Making a bootstrap see the offset charge of a Cooper-pair box with Josephson energy −3 cos φ + cos 2φ

An island has H = 4(n − g)² + V in units of e²/2C, with V = −3 cos φ + cos 2φ and offset charge g = 0.5. The phase has period 2π, and n = −i d/dφ counts Cooper pairs, with no cut-off. Bound the ground energy E₀.

Bounds, including those on the charging energy, ε and the shift, are rounded outwards (lower ones down, upper ones up). Gaps and percentages come from the printed numbers.

The charging energy is 4n² − 4n + 1. With u = exp(iφ), n − g has the same commutators as n, so squares alone can't prove more than the ground energy at g = 0. But charges are integers, which makes P = n(n − 1) nonnegative.

Subtracting
  2.5n(n − 1)
leaves the charging energy 1.5n² − 1.5n + 1, which is at least 0.625 for all real n. Its offset can only raise the energy, so E₀ ≥ 0.625 + min ε, where ε is the local energy of any exp F under 1.5n² + V. Take
  F = 0.87 cos φ − 0.12 cos 2φ
  ∂F = −0.87 sin φ + 0.24 sin 2φ
  ε = −0.610875 − 1.3818 cos φ + 0.847675 cos 2φ − 0.3132 cos 3φ + 0.0432 cos 4φ
A sum of squares proves ε ≥ −1.46, so E₀ ≥ −0.835. On the charge states −1, 0, 1, 2,
  H = [9, −1.5, 0.5, 0; −1.5, 1, −1.5, 0.5; 0.5, −1.5, 1, −1.5; 0, 0.5, −1.5, 9],
and the vector (0.1, 1, 1, 0.1) gives E₀ ≤ −0.6039.

Level L imposes ⟨O†O⟩ ≥ 0 on products of up to L of V's exponentials, or up to L − 1 and one charge, and ⟨O†PO⟩ ≥ 0 on products of up to L − 1. The duals are checked exactly. The gap is the distance to the best upper bound, relative to the shift E₀(g) − E₀(0) ≈ 0.235.

L | free moments | lower bound without P | with P | gap | seconds
1 | 8 | −1.01 | −0.82 | 0.90 | 0.02
2 | 20 | −0.8467 | −0.60974 | 0.0039 | 0.03
3 | 32 | −0.844026 | −0.6088359 | 6.0×10⁻⁶ | 0.04

A trial state with |n| ≤ 30 gives E₀ ≤ −0.6088345. At g = 0, the last bound without P and a similar trial state put E₀(0) in [−0.844026, −0.8440016], so the shift lies in [0.2351657, 0.2351915]. At level 2 the heaviest term with P is about 2.3 O†PO, with O ≈ 1 − 0.1u − 0.1u⁻¹, rounded to tenths and without any smaller terms.

kept at level 2 (selected cases) | lower bound | part of the full gain
no P | −0.8467 | 0%
only ⟨P⟩ ≥ 0 | −0.7222 | 52.6%
everything | −0.6098 | 100%

The last optimum without P has ⟨n⟩ = g and ⟨n(n − 1)⟩ = −0.11, which no integer charge allows.

As the offset varies:

g | E₀, from level 2 and a trial state
0.1 | [−0.8299, −0.8248]
0.2 | [−0.7785, −0.7719]
0.3 | [−0.7059, −0.7001]
0.4 | [−0.6375, −0.6354]